Two-mode Dicke model of 2 + 1 qubits

Qubits with Pauli matrices X, Y, Z form groups of N = 2 and 1, and Σₛ sums over group s. They couple to two untruncated modes through q = a + a†, q′ = b + b† and yₛ = ΣₛXᵢ/√Nₛ. In units of a's quantum,
H = a†a + 2.25b†b + 0.25Σ₁Zᵢ + 0.75Σ₂Zᵢ + 0.2qy₁ + 0.6qy₂ − 0.25q′y₁ + 0.25q′y₂.
Enclose the ground energy E over all spin sectors, and ⟨q²⟩.

Bounds are rounded outwards (lower ones down, upper ones up), and product states' energies are rounded up. Gaps come from the printed numbers.

With |A|² = A†A, a†a = |a − a†|²/4 + q²/4 − 1/2, so the commuting coordinates x = (q, q′, y₁, y₂) have the potential xᵀKx/4, with K = [1, 0, 0.4, 1.2; 0, 2.25, −0.5, 0.5; 0.4, −0.5, 0, 0; 1.2, 0.5, 0, 0]. The qubits' splittings are Δ = 0.5, 1.5. If each group were an oscillator (Holstein–Primakoff), the squared frequencies would be the eigenvalues of diag(1, 2.25, 0.5, 1.5)(K + diag(0, 0, 0.5, 1.5)), so z⁴ − 8.5625z³ + 17.41625z² − 2.03765625z − 0.56109375 = 0 and z ≈ −0.128, 0.271, 2.99, 5.42. A negative root means that ⟨X⟩ = 0 is unstable at large N, so there is no estimate. A product state with ⟨X⟩ = 0.532, 0.651, and each mode in its best Gaussian state, gives E ≤ −1.285. Ritz's method on 2976 permutation-symmetric states about ⟨X⟩ = 0 gives E ≤ −1.501, a gain of C ≈ 0.216.

From below, subtract |A|²/4 for one operator A on each mode and each qubit, as if the ground state were a Gaussian in x.
For a: A = (a − a†) + 0.823q − 0.014q′ + 0.354y₁ + 0.605y₂. Its commutator leaves (0.823 − 1)/2 = −0.0885.
For b: A = 1.5(b − b†) − 0.02q + 1.49q′ − 0.274y₁ + 0.22y₂. Its commutator leaves (2.235 − 2.25)/2 = −0.0075.
For a qubit of group 1: A = −icY + 0.812(X − y₁/√2) + (0.218q − 0.113q′ + 0.67y₁ − 0.059y₂)/√2. Its own X has the weight 0.812 + (0.67 − 0.812)/2 = 0.741, so c = 0.5/0.741 ≈ 0.67476 makes the commutator supply 0.25Z. In the sum over the group, Σ(X − y/√N)² = N − y² and its cross terms cancel, so the group costs 2(c² + 0.812²)/4 ≤ 0.558.
For the single qubit: A = −icY + 0.523q + 0.127q′ − 0.083y₁ + 1.375y₂, with c = 1.5/1.375. Adding 1.52²(y₂² − 1)/4 = 0 makes its cost (c² + 1.52²)/4 ≤ 0.876.
Let W's rows be the linear forms in x that end each A. What is left of K is
K + diag(0, 0, 0.812², 1.52²) − WᵀW = [0.001218, −0.000465, 0.000527, 0.000222; −0.000465, 0.000806, −0.000533, −0.000622; 0.000527, −0.000533, 0.003163, −0.000235; 0.000222, −0.000622, −0.000235, 0.001869].
That is positive semidefinite, with the nonzero pivots 0.0012, 6.3e-4, 0.0028, 0.0012, so E ≥ −0.0885 − 0.0075 − 0.558 − 0.876 = −1.53.

With more digits, and with parts of W left out:
restriction | lower bound | gap/C | time
no x in the modes' A (adiabatic) | −2.911 | 6.5 | 10 ms
W diagonal | −2.458 | 4.4 | 60 ms
no q or q′ in the qubits' A | −1.731 | 1.1 | 10 ms
no y in the modes' A | −1.776 | 1.3 | 10 ms
no restriction | −1.527 | 0.12 | 10 ms

Re-optimized squares give H + 0.05q² ≥ −1.433 and H − 0.05q² ≥ −1.666. Subtracting E ≤ −1.501 and dividing shows 1.36 ≤ ⟨q²⟩ ≤ 3.3 in the ground state, where a's vacuum has 1.

With one thing changed, and C taken afresh in each row:
change | product state's ⟨X⟩ | its energy | oscillator estimate | E | gap/C
mode–qubit couplings × 0.25 | 0, 0 | −1.250000 | −1.263414 | [−1.263294, −1.263245] | 0.0037
× 0.5 | 0, 0 | −1.25000 | −1.30777 | [−1.30536, −1.30448] | 0.016
× 0.75 | 0, 0 | −1.2500 | −1.4059 | [−1.3848, −1.3792] | 0.043
× 1.5 | 0.912, 0.946 | −1.989 | unstable | [−2.195, −2.062] | 1.8
× 2 | 0.972, 0.983 | −3.263 | unstable | [−3.414, −3.279] | 8.4
each N × 4 | 0.532, 0.651 | −5.142 | unstable | [−5.422, −5.359] | 0.29
each N × 20 | 0.532, 0.651 | −25.714 | unstable | [−26.004, −25.859] | 1.0